A ring of 10 squares around 1/2 of a flux quantum

· A B C ·
· D ○ E ·
F G H I J

A flux f = 1/2 threads the hole ○, and the lettered unit squares are field-free, with Neumann walls. Bound the lowest eigenvalue λ₁ of the continuum magnetic Laplacian.

Bounds, including those on the difference between two levels, are rounded outwards (lower ones down, upper ones up). Gaps and that difference come from the printed bounds.

For an upper bound, let ψ have constant modulus, and let its phase change only across the strips from the hole to the outside: B, D, E and H of length 1. They add like resistors, to Σ1/length = 4, so λ₁ ≤ π²/(10×4) ≤ 0.247.

From below, split ψ into its means on the squares and a remainder, which costs at least π². That gives 1/λ₁ ≤ 1/a + 1/π², where a is the lowest level of the squares' graph Laplacian, with the phase π on GH. Less 0.102, that matrix has these Gaussian pivots:

square | neighbours | diagonal | pivot
A | B D | 1.898 | 1.898
B | A C | 1.898 | 1.371
C | B E | 1.898 | 1.169
D | A G | 1.898 | 1.042
E | C I | 1.898 | 0.939
F | G | 0.898 | 0.898
G | D F H | 2.898 | 0.719
H | G I | 1.898 | 0.507
I | E H J | 2.898 | 1.116
J | I | 0.898 | 0.0022

All 10 are positive, so a > 0.102 and λ₁ ≥ 0.100. On Crouzeix–Raviart triangles of diameter h:

h | edges | Liu's bound | linear Ritz | gap/Ritz | time
1 | 70 | 0.117 | 0.159 | 26% | 7 ms
1/2 | 260 | 0.126 | 0.143 | 12% | 10 ms
1/4 | 1000 | 0.1309 | 0.1373 | 4.7% | 30 ms
1/8 | 3920 | 0.1327 | 0.1352 | 1.8% | 90 ms

Given Liu's bound on a higher level, Lehmann–Goerisch with quartic elements encloses two.

f | graph bound | given | λ₁ | λ₂ | strips' bound
1/10 | 0.00491 | λ₃ ≥ 0.598 | 0.006386 to 0.006387 | 0.4141 to 0.4143 | π²/1000 ≤ 0.00987
1/5 | 0.0194 | λ₃ ≥ 0.639 | 0.02535 to 0.02536 | 0.3524 to 0.3525 | π²/250 ≤ 0.0395
3/10 | 0.0432 | λ₃ ≥ 0.674 | 0.05628 to 0.05629 | 0.2842 to 0.2844 | 9π²/1000 ≤ 0.0889
2/5 | 0.0747 | λ₃ ≥ 0.697 | 0.09753 to 0.09754 | 0.2188 to 0.2189 | 2π²/125 ≤ 0.158
9/20 | 0.0914 | λ₃ ≥ 0.703 | 0.1199 to 0.1200 | 0.1901 to 0.1902 | 81π²/4000 ≤ 0.200
1/2 | 0.100 | λ₃ ≥ 0.704 | 0.1338 to 0.1340 | 0.1741 to 0.1742 | π²/40 ≤ 0.247

At f = 1/2 they avoid crossing by 0.0401 to 0.0404, and the lower quartic state has these probabilities, in percent and uncertified:

   ·  2.3  0.3  2.3    ·
   ·  7.9    ○  7.9    ·
17.3 14.8 15.1 14.8 17.3